C–H stretches of the cyanomethyl anion with 2 quanta

In the cyanomethyl anion (SMILES [CH2-]C#N), take 2 C–H bonds that share their C atom, and no other motion. With Δrᵢ a bond's extension and Morse parameters a = 1.98 Å⁻¹, let xᵢ = aᵢΔrᵢ ∈ ℝ, pᵢ = −i∂/∂xᵢ and yᵢ = 1 − exp(−xᵢ). Masses, angles and B3LYP/def2-SVPD force constants, rounded, give in cm⁻¹

H = 71.1(p₁² + p₂²) − 4.52p₁p₂ + 34300(y₁² + y₂²) + 640y₁y₂.

With eigenvalues E₀ ≤ E₁ ≤ … counted by multiplicity, enclose the cluster E₃ to E₅, in which the bonds share 2 quanta. All claims are about this model, not about experiment.

Bounds, including derived ones and the highest Ritz value, are rounded outwards (lower ones down, upper ones up), and the fraction paid for each cross term is rounded up. Percentages come from the printed numbers.

Uncoupled, the Morse levels are 3123.287(v + ½) − 71.1(v + ½)². In products of those states the cluster's diagonal energies are 8909.4 for |20⟩, |02⟩; 9052.9 for |11⟩. Moving one quantum gives elements such as ⟨20|H|11⟩ = −44.5; for harmonic bonds 1 and 2 with a single quantum it would be −2.26·21.96 + 320/21.96 = −35.1, where 21.96 is √(34300/71.1). The eigenvalues of this block are the usual local-mode estimate, and are not bounds.

To count levels, pay for each cross term out of its two squares (2|ab| ≤ a² + b²). That leaves 0.968 of the pᵢ² terms and 0.99 of the yᵢ² terms, so H is at least a sum of Morse oscillators with levels 3057.505(v + ½) − 68.8248(v + ½)². It gives E₃ ≥ 8725.1, which is 157 too low. But it has just 6 states with at most 2 quanta, and the lowest of the others, |03⟩, proves E₆ ≥ 11369.7.

That is 2293 above the highest Ritz value in those 6 products, 9076.96, so Temple's inequality, with that Ritz vector's variance, gives E₅ ≥ 9070.90. For the other levels it would divide by spacings inside the cluster. Lehmann's method needs only the outer gap: if (H − λ)(H − 11369.7) is negative on a j-dimensional space, then E_(6−j) > λ. The table gives the distance between Lehmann's and Ritz's bounds before rounding, for three levels and for the widest in the cluster, which is also given relative to the cluster's spread of 192.

quanta in the basis | functions | E₀ | E₃ | E₅ | widest | widest/spread | time
≤ 2 | 6 | 0.044 | 4.6 | 6.0 | 6.0 | 3.1% | 20 ms
≤ 4 | 15 | 0.00033 | 0.89 | 0.56 | 0.89 | 0.46% | 20 ms
≤ 6 | 28 | 6.2×10⁻⁶ | 0.014 | 0.0097 | 0.014 | 0.0073% | 20 ms
≤ 8 | 45 | 3.0×10⁻⁷ | 0.00037 | 0.00032 | 0.00040 | 0.00021% | 30 ms

The best enclosures are 3087.42512 ≤ E₀ ≤ 3087.42513 and the following. The last column is the Ritz state's weight on products with all quanta in one bond, uncertified.

level | enclosure | block's eigenvalue | which is | weight
E₃ | [8882.46697, 8882.46735] | 8884.36 | too high | 0.88
E₄ | [8908.96561, 8908.96602] | 8910.85 | too high | 1.00
E₅ | [9074.55526, 9074.55559] | 9076.42 | too high | 0.12

The same calculation encloses the lower clusters. The lowest 2 levels of a cluster span [65.414, 65.415] with 1 quantum and [26.498, 26.500] with 2. So for these C–H bonds the span provably shrinks from 1 to 2 quanta.

Gaps and ratios use the printed bounds unless stated. Intermediate decimals and uncertified values are each rounded from full precision.